Temple's inequality by Wick ordering in two dimensions

(a) A particle in two dimensions has H = −∇² + V with V = x⁴/4 + x²y²/10 + y⁴/5 + x² (ħ²/2m = 1). E₀ is its lowest energy. Enclose E₀ from the mean and variance of H in a Gaussian.
(b) As in (a), with V = x⁴/4 + x²y²/10 + y⁴/5 + x² + y².
(c) As in (a), with V = x⁴/4 + x²y²/10 + y⁴/5 + x² + 4y².

Bounds are rounded outwards (lower ones down, upper ones up), and energy variances are rounded up. Gaps and percentages come from the rounded numbers as printed.

(a) The ground state is unchanged by every reversal of coordinates that keeps V; let E₁ be the next such level. With V₀ = x² + y²,
  V − V₀ = (1/4)(x² + y²/5)² + (19/100)(y² − 50/19)² − 25/19
V₀'s first such excited state is the one that grows as x² times its Gaussian, at 1 + 1 + 2 + 2 = 6, so E₁ ≥ 6 − 25/19 > 23/5 = ρ. If E₁ ≥ ρ, then (H − E₀)(H − ρ) ≥ 0, so a state of mean energy η < ρ and variance σ² gives Temple's bounds η − σ²/(ρ − η) ≤ E₀ ≤ η.

If a Gaussian φ² gives x the variance α, the Wick powers :x²: = x² − α, :x³: = x³ − 3αx and :x⁴: = x⁴ − 6αx² + 3α² are orthogonal, with ⟨(:xⁿ:)²⟩ = n!αⁿ. Mixed powers are their products. In them, the constant term of Hφ/φ is η and the rest gives σ².

Take φ = e^(−x²/2 − y²/2), with variances (1/2, 1/2). Then
  Hφ/φ = x⁴/4 + x²y²/10 + y⁴/5 − y² + 2
    = (1/4):x⁴: + (1/10):x²y²: + (1/5):y⁴: + (4/5):x²: − (7/20):y²: + 149/80
  σ² = (1/4)²(3/2) + (1/10)²(1/4) + (1/5)²(3/2) + (4/5)²(1/2) + (7/20)²(1/2) ≤ 0.538
with 59% of that from :x²:. So η = 149/80 and E₀ ≥ 149/80 − 0.538/(23/5 − 149/80) > 1.665.

Take φ = e^(−5x²/8 − 7y²/16), with variances (2/5, 4/7). Then
  Hφ/φ = x⁴/4 + x²y²/10 + y⁴/5 − 9x²/16 − 49y²/64 + 17/8
    = (1/4):x⁴: + (1/10):x²y²: + (1/5):y⁴: + (53/560):x²: − (447/11200):y²: + 7061/3920
  σ² = (1/4)²(384/625) + (1/10)²(256/1225) + (1/5)²(6144/2401) + (53/560)²(8/25) + (447/11200)²(32/49) ≤ 0.147
with 70% of that from :y⁴:. So η = 7061/3920 and E₀ ≥ 7061/3920 − 0.147/(23/5 − 7061/3920) > 1.748.

So 1.748 ≤ E₀ ≤ 1.802, a gap of 3.0% of the zero-point energy. Numerically (uncertified) E₀ ≈ 1.7861. On the same scale the lower bounds 1.665 and 1.748 miss it by 6.8% and 2.1%, and the upper bounds 1.863 and 1.802 by 4.3% and 0.89%.

(b) With V₀ = 16x²/9 + 16y²/9,
  V − V₀ = (1/4)(x² + y²/5 − 14/9)² + (19/100)(y² − 280/171)² − 1715/1539
V₀'s first such excited state is the one that grows as x² times its Gaussian, at 4/3 + 4/3 + 8/3 + 8/3 = 8, so E₁ ≥ 8 − 1715/1539 > 34/5 = ρ.

Take φ = e^(−3x²/4 − 3y²/4), with variances (1/3, 1/3). Then
  Hφ/φ = x⁴/4 + x²y²/10 + y⁴/5 − 5x²/4 − 5y²/4 + 3
    = (1/4):x⁴: + (1/10):x²y²: + (1/5):y⁴: − (43/60):x²: − (49/60):y²: + 419/180
  σ² = (1/4)²(8/27) + (1/10)²(4/81) + (1/5)²(8/27) + (43/60)²(2/9) + (49/60)²(2/9) ≤ 0.294
with 50% of that from :y²:. So η = 419/180 and E₀ ≥ 419/180 − 0.294/(34/5 − 419/180) > 2.2620.

Take φ = e^(−5x²/8 − 5y²/8), with variances (2/5, 2/5). Then
  Hφ/φ = x⁴/4 + x²y²/10 + y⁴/5 − 9x²/16 − 9y²/16 + 5/2
    = (1/4):x⁴: + (1/10):x²y²: + (1/5):y⁴: + (31/400):x²: − (17/400):y²: + 1141/500
  σ² = (1/4)²(384/625) + (1/10)²(64/625) + (1/5)²(384/625) + (31/400)²(8/25) + (17/400)²(8/25) ≤ 0.0665
with 58% of that from :x⁴:. So η = 1141/500 and E₀ ≥ 1141/500 − 0.0665/(34/5 − 1141/500) > 2.2672.

So 2.2672 ≤ E₀ ≤ 2.2820, a gap of 0.65% of the zero-point energy. Numerically (uncertified) E₀ ≈ 2.27641. On the same scale the lower bounds 2.2620 and 2.2672 miss it by 0.63% and 0.40%, and the upper bounds 2.3278 and 2.2820 by 2.3% and 0.25%.

(c) With V₀ = 9x²/4 + 4y²,
  V − V₀ = (1/4)(x² + y²/5 − 5/2)² + (19/100)(y² + 25/38)² − 125/76
V₀'s first such excited state is the one that grows as x² times its Gaussian, at 3/2 + 2 + 3 + 3 = 19/2, so E₁ ≥ 19/2 − 125/76 > 39/5 = ρ.

Take φ = e^(−3x²/4 − y²), with variances (1/3, 1/4). Then
  Hφ/φ = x⁴/4 + x²y²/10 + y⁴/5 − 5x²/4 + 7/2
    = (1/4):x⁴: + (1/10):x²y²: + (1/5):y⁴: − (29/40):x²: + (1/3):y²: + 257/80
  σ² = (1/4)²(8/27) + (1/10)²(1/36) + (1/5)²(3/32) + (29/40)²(2/9) + (1/3)²(1/8) ≤ 0.154
with 76% of that from :x²:. So η = 257/80 and E₀ ≥ 257/80 − 0.154/(39/5 − 257/80) > 3.1789.

Take φ = e^(−5x²/8 − 21y²/20), with variances (2/5, 5/21). Then
  Hφ/φ = x⁴/4 + x²y²/10 + y⁴/5 − 9x²/16 − 41y²/100 + 67/20
    = (1/4):x⁴: + (1/10):x²y²: + (1/5):y⁴: + (103/1680):x²: − (59/700):y²: + 31271/9800
  σ² = (1/4)²(384/625) + (1/10)²(16/441) + (1/5)²(5000/64827) + (103/1680)²(8/25) + (59/700)²(50/441) ≤ 0.0439
with 87% of that from :x⁴:. So η = 31271/9800 and E₀ ≥ 31271/9800 − 0.0439/(39/5 − 31271/9800) > 3.1813.

So 3.1813 ≤ E₀ ≤ 3.1910, a gap of 0.30% of the zero-point energy. Numerically (uncertified) E₀ ≈ 3.18748. On the same scale the lower bounds 3.1789 and 3.1813 miss it by 0.27% and 0.19%, and the upper bounds 3.2125 and 3.1910 by 0.78% and 0.11%.